Free energy of a mixed-spin Heisenberg cluster of five sites

Quantum spins a, c, d, e of size 5/2 and b of size 1 have H = ΣJ S·S′ = a·b + b·c + b·d + b·e + 2 (a·e + c·d + d·e). With ħ and Boltzmann's constant 1, bound F = −T ln Z at T = 15.

Bounds are rounded outwards (lower ones down, upper ones up), and the gaps between them come from the printed numbers.

There are 6⁴ × 3 = 3888 states. With X = S(S + 1) = 35/4 and 2, the means mₙ of Hⁿ over them are m₁ = 0, m₂ = ΣJ²XX′/3 = (4×2×(35/4) + 3×4×(35/4)²)/3 = 3955/12 and, with three triangles, abe, bcd and bde, m₃ = (2/3)ΣΠ(JX) − ΣJ³XX′/6 = (2/3)(3×1225/4) − (3815/2)/6 = 3535/12. Exact integer traces give the next ones as 41368985/144, 64885415/72.

Adding angular momenta, b·(a + c + d + e) ≥ −11, 2 e·(a + d) ≥ −30 and 2 c·d ≥ −35/2, so H ≥ −117/2. Parallel spins give the ceiling 95/2.

Z/3888 is the mean over the spectrum of φ(x) = exp(−(1/15)x), whose derivatives alternate in sign. A Gauss, Radau or Lobatto rule replaces the spectrum by a few weighted nodes with the same first K moments. It fixes none, one or both of those two ends as nodes, and the others are the roots of an orthogonal polynomial. By Hermite's remainder it overestimates Z if it has a node at −117/2, and otherwise underestimates it.
K = 2: Radau gives 0.08784594 φ(−117/2) + 0.912154 φ(3955/702) ≈ 4.339805 + 0.626542, so F ≥ −148.026.
   Radau gives 0.87254 φ(−791/114) + (791/6206) φ(95/2) ≈ 1.3857 + 0.0054, so F ≤ −128.936.
K = 3: Lobatto gives 0.04204 φ(−117/2) + 0.87665 φ(−1.6005) + 0.08131 φ(95/2) ≈ 2.0769 + 0.9754 + 0.0034, so F ≥ −140.740.
   Gauss, from the roots of 1356x² − 1212x − 446915, gives 0.51230 φ(−17.713) + 0.48770 φ(18.607) ≈ 1.6687 + 0.1411, so F ≤ −132.882.
K = 4: Radau, from the roots of x² − 10.96224x − 272.8588, gives 0.0149642 φ(−117/2) + 0.622479 φ(−11.9229) + 0.36256 φ(22.885) ≈ 0.73927 + 1.37825 + 0.07885, so F ≥ −135.787.
   Radau, from the roots of x² + 12.7515x − 234.904, gives 0.348422 φ(−22.9756) + 0.61554 φ(10.224) + 0.03604 φ(95/2) ≈ 1.61182 + 0.31134 + 0.00152, so F ≤ −133.806.
K = 5: Lobatto, from the roots of x² + 3.62166x − 249.517, gives 0.007376 φ(−117/2) + 0.454297 φ(−17.7104) + 0.5116 φ(14.09) + 0.02673 φ(95/2) ≈ 0.3644 + 1.4795 + 0.2000 + 0.0011, so F ≥ −134.716.
   Gauss, from the roots of x³ − 3.0680x² − 868.92x + 716.58, gives 0.20552 φ(−28.408) + 0.62067 φ(0.82293) + 0.17381 φ(30.653) ≈ 1.3657 + 0.5875 + 0.0225, so F ≤ −134.198.
K = 6: Radau, from the roots of x³ − 15.482x² − 732.83x + 4103.8, gives 0.00341483 φ(−117/2) + 0.29752 φ(−23.377) + 0.575674 φ(5.2185) + 0.123387 φ(33.640) ≈ 0.1687 + 1.4137 + 0.4065 + 0.0131, so F ≥ −134.397.
   Radau, from the roots of x³ + 16.762x² − 616.06x − 3941.5, gives 0.130702 φ(−32.121) + 0.542966 φ(−5.7994) + 0.309537 φ(21.159) + 0.0167951 φ(95/2) ≈ 1.112 + 0.799 + 0.076 + 0.001, so F ≤ −134.291.

Twenty traces took 7 s. Gaps are relative to −T ln 3888 − F, which is 10.3 at the last row's midpoint.
K | F ≥ | F ≤ | gap
6 | −134.397 | −134.291 | 1.0%
7 | −134.335 | −134.313 | 0.21%
8 | −134.3222 | −134.3186 | 0.035%
9 | −134.31994 | −134.31941 | 0.0051%
10 | −134.319637 | −134.319559 | 0.00076%
11 | −134.3195861 | −134.3195766 | 9.2×10⁻⁵%
For the lower bound at K = 6, the bond-by-bond floor −133/2 gives −134.427, and the floor −46.58 from a certified diagonalization gives −134.359.

The susceptibility has χT = tr M²e^(−H/T)/Z, with M = ΣSᶻ. The same rules bound that trace, on the spectrum weighted by M², and it is divided by the opposite bound on Z. The mean of M² over all states is ΣX/3 = 37/3, that of M²H is (2/9)ΣJXX′ = 4235/36, and higher powers of H give 278495/54, 16923725/144, 6930584045/1296. With K = 12:
T | F ≥ | F ≤ | χT ≥ | χT ≤
60 | −498.665 | −498.664 | 10.524 | 10.525
30 | −253.351 | −253.350 | 9.011 | 9.012
15 | −134.320 | −134.319 | 6.747 | 6.748
15/2 | −80.313 | −80.310 | 4.206 | 4.209
15/4 | −59.02 | −58.68 | 2.08 | 2.69